Testing second-order perturbation theory for a sextic potential in two dimensions

A particle in two dimensions has H = −∇² + V with V = r⁶/8 − r⁴ + 4r² (ħ²/2m = 1). E₀ is its lowest energy. Let C be the energy through second order in P = r⁶/8 − r⁴. First order is too high and the second-order term is negative, which suggests E₀ ≥ C. Prove or refute this.

Bounds are rounded outwards (lower ones down, upper ones up), and in the proof C is rounded towards E₀. Gaps and percentages come from the rounded numbers as printed.

The ground state has no node, so work among radial states. Here ∇²ψ = ψ″ + ψ′/r, with weight r.

Without P the state is φ = e^(−r²), at energy 4. Averaging over the normalized φ², ⟨rⁿ⁺²⟩/⟨rⁿ⟩ = (n + 2)/4, so ⟨r²⟩ = 1/2, ⟨r⁴⟩ = 1/2, ⟨r⁶⟩ = 3/4, ⟨r⁸⟩ = 3/2, ⟨r¹⁰⟩ = 15/4 and ⟨r¹²⟩ = 45/4. Then the first order is ⟨r⁶/8 − r⁴⟩ = 3/32 − 1/2 = −13/32. The correction gφ solves −∇²g + 4rg′ = −r⁶/8 + r⁴ − 13/32, and matching powers gives g = −r⁶/192 + 13r⁴/256 + 13r²/128. The second order is
  ⟨g(P + 13/32)⟩ = ⟨−r¹²/1536 + 71r¹⁰/6144 − 39r⁸/1024 − 637r⁶/6144 + 169r⁴/8192 + 169r²/4096⟩ = −15/2048 + 355/8192 − 117/2048 − 637/8192 + 169/16384 + 169/8192 = −1113/16384
so C = 4 − 13/32 − 1113/16384 = 57767/16384 > 3.525.

The state ψ = e^(−ar²/2) has ⟨rⁿ⁺²⟩/⟨rⁿ⟩ = (n + 2)/(2a), and kinetic energy a. So ⟨H⟩ = a + 3/(4a³) − 2/a² + 4/a, which has a minimum near a = 1.53, and a = 3/2 gives E₀ ≤ 3/2 + 2/9 − 8/9 + 8/3 = 7/2 = 3.5. That is less than C, so the claim is false.

A valid lower bound. For real W(r), integrating ‖ψ′ + Wψ‖² by parts gives H = A†A + U, with A = d/dr + W and U = V + div W − W², where div W = W′ + W/r (it is enough to treat ψ that vanish near r = 0). As A†A ≥ 0, E₀ ≥ inf U, and a number lies under U if the difference can be written with no negative term. With W = ar, U = r⁶/8 − r⁴ + (4 − a²)r² + 2a, and inf U is largest near a = 1.41. For W = 7r/5,
  div W = 14/5 and W² = 49r²/25
  U = r⁶/8 − r⁴ + 51r²/25 + 14/5
  U − 14/5 = r⁶/8 − r⁴ + 51r²/25 = (1/8)r²(r² − 4)² + r²/25 ≥ 0
so E₀ ≥ 14/5 = 2.8.

So 2.800 ≤ E₀ ≤ 3.500, a gap of 20% of the zero-point energy. Numerically (uncertified) E₀ ≈ 3.4926. On the same scale the lower bound misses it by 20%, and the upper by 0.21%. C ≈ 3.5258 lies above the numerical E₀ by 0.95% of that scale.